An exciton moving across a magnetic field

An electron and a hole with mass ratio m_h/m_e = 4 have pseudomomentum K = 2 across a field B = 0.5, which puts their guiding centres K/B = 4 apart. In units with reduced mass and Coulomb coupling 1, their relative motion has H = ½(p + A)² + 0.02(x − 4)² + 0.02y² − 1/r, with A = (−0.15y, 0.15x, 0). Enclose E, the lowest level with odd parity under z → −z, in the 3D continuum.

Bounds, including intermediate ones, are rounded outwards (lower ones down, upper ones up). Gaps and percentages come from the printed numbers.

Expanded, H = H₀ − 1/r with H₀ = ½p² + 0.03125ρ² − 0.16x + 0.15L_z + 0.32, where ρ² = x² + y². Its normal modes have Ω⁴ − 0.17Ω² + 0.0016 = 0, or Ω = 0.1 and 0.4, and motion along z is free. So its spectrum in the sector starts at E₀ = 0.25.

By the diamagnetic inequality in the half-space z > 0, 0.365(p + A)² − 1/r ≥ −0.125/0.73. The rest of H is at least 0.1115, so E ≥ −0.0598. Giving 0.17p² to the attraction puts its level n = 2 at −0.125/0.34. Then H₀ − 0.17p² has Ω⁴ − 0.1275Ω² + 3.516e-4 = 0, or Ω = 0.05310 and 0.3531; and a classical minimum of −0.1306, so it's at least 0.0725. Together, E ≥ −0.2952. From above, the trial function r e^(−λr) with nℓ, m = 2p, 0 has ⟨H⟩ = 0.5λ² − 0.5λ + 0.32 + 0.09375/λ², and λ = 0.83 gives E ≤ 0.3856.

To prove E ≥ ε, show that H − ε has no negative eigenvalue. For a share t of the kinetic energy, write H − ε = [t(p² + λ²)/2 − 1/r] + W. The bracket is diagonal in the Sturmians, which are Coulomb functions with the common exponent λ and ⟨1/r⟩ = 1. Its entries are tλn − 1, with n = radial nodes + ℓ + 1, so only the first few are negative. If W ≥ 0, then W ≥ WP(PWP)⁻¹PW for any projector P (Aronszajn), and with P on a few Sturmians that leaves a finite matrix. For one function φ, with w = ⟨s, Wφ⟩ on each Sturmian s, the determinant changes sign, so that one negative eigenvalue is lifted, if ⟨φ, Wφ⟩ + Σw²/(tλn − 1) < 0. Sturmians left out of a table have w = 0.

Take t = 0.29, λ = 1.2 and ε = −0.1. Then H₀ − 0.145p² has Ω⁴ − 0.13375Ω² + 4.7852e-4 = 0, or Ω = 0.060654 and 0.36065; and a classical minimum of −0.095451, so it's at least 0.11520. That is at least ε + tλ²/2 = 0.1088, so W ≥ 0. For the single Sturmian φ with nℓ, m = 2p, 0, which L_z annihilates,
  Wφ = [1.704/r − 0.3 + 0.03125ρ² − 0.16x]φ.
The table has each operator's element between s and φ at λ = 1. By scaling, w is their sum with the weights −0.3/1.2 = −0.25, 0.03125/1.2³ ≈ 0.018084 and −0.16/1.2² ≈ −0.11111, plus 1.704 for s = φ.
s (nℓ, m) | overlap | ρ² | x | w | tλn − 1 | w²/(tλn − 1)
2p, 0 | 2 | 6 | 0 | 1.313 | −0.304 | −5.671
3p, 0 | −1 | −9 | 0 | 0.08724 | 0.044 | 0.1730
3d, 1 | 0 | 0 | −3√2/2 | 0.2357 | 0.044 | 1.263
3d, −1 | 0 | 0 | 3√2/2 | −0.2357 | 0.044 | 1.263
4p, 0 | 0 | 9√10/5 | 0 | 0.1029 | 0.392 | 0.02701
4d, 1 | 0 | 0 | √3/2 | −0.09622 | 0.392 | 0.02362
4d, −1 | 0 | 0 | −√3/2 | 0.09622 | 0.392 | 0.02362
4f, 0 | 0 | −12√10/5 | 0 | −0.1372 | 0.392 | 0.04802
5p, 0 | 0 | −3√5/5 | 0 | −0.02426 | 0.74 | 8.0e-4
5f, 0 | 0 | 6√5/5 | 0 | 0.04852 | 0.74 | 0.0032
The last column and ⟨φ, Wφ⟩ = 1.313 add up to −1.5 < 0. That lifts the bracket's only negative entry, so E ≥ −0.1.

Now P takes all Sturmians with n ≤ N. The upper bound is Rayleigh–Ritz's in the same shells, with its own λ, and both are checked in interval arithmetic.
N | functions | λ | t | lower | upper | gap/binding | seconds, given λ
2 | 1 | 1.2 | 0.29 | −0.10 | 0.39 | 3.7 | 0.02
3 | 4 | 1.1 | 0.25 | −0.01 | 0.25 | 2.0 | 0.02
4 | 10 | 1.1 | 0.21 | 0.038 | 0.198 | 1.2 | 0.02
6 | 35 | 1.1 | 0.17 | 0.077 | 0.152 | 0.57 | 0.03
8 | 84 | 1.1 | 0.154 | 0.098 | 0.134 | 0.28 | 0.09
11 | 220 | 1.5 | 0.093 | 0.1121 | 0.1224 | 0.079 | 0.3
15 | 560 | 1.5 | 0.09 | 0.1172 | 0.1191 | 0.015 | 2
The binding energy obeys 0.1309 ≤ E₀ − E ≤ 0.1328, and relative gaps use its lower end. The earlier lower bounds fall short of the best upper one by 137% (diamagnetic inequality), 317% (shared kinetic energy) and 167% (one-function projection).

Keeping only the lowest angular momenta, at N = 11 and the same λ, with t searched afresh:
max ℓ | its weight in ψ at N = 15 (uncertified) | lower | upper
1 | 0.1902 | −0.11 | 0.38
2 | 0.2623 | −0.01 | 0.23
3 | 0.1912 | 0.042 | 0.188
4 | 0.1397 | 0.069 | 0.163
5 | 0.0916 | 0.083 | 0.147

The best Ritz function's moments (uncertified), with the first trial's in brackets, are ⟨1/r⟩ ≈ 0.196 (0.415), ⟨x²⟩ ≈ 13.3 (2.18), ⟨y²⟩ ≈ 1.87 (2.18), ⟨z²⟩ ≈ 22.7 (6.53), ⟨x⟩ ≈ 3.34 (0) and ⟨L_z⟩ ≈ −1.68 (0).

Other levels, bounded the same way:
sector | level | lower | upper | level − E ≥ | ≤
even in z | 1 | −0.16458 | −0.16453 | −0.28368 | −0.28173

Varying m_h/m_e, which leaves E₀ the same:
m_h/m_e | binding at least | at most
1.25 | 0.1281 | 0.1295
2 | 0.1283 | 0.1309
4 | 0.1309 | 0.1328
5 | 0.1313 | 0.1359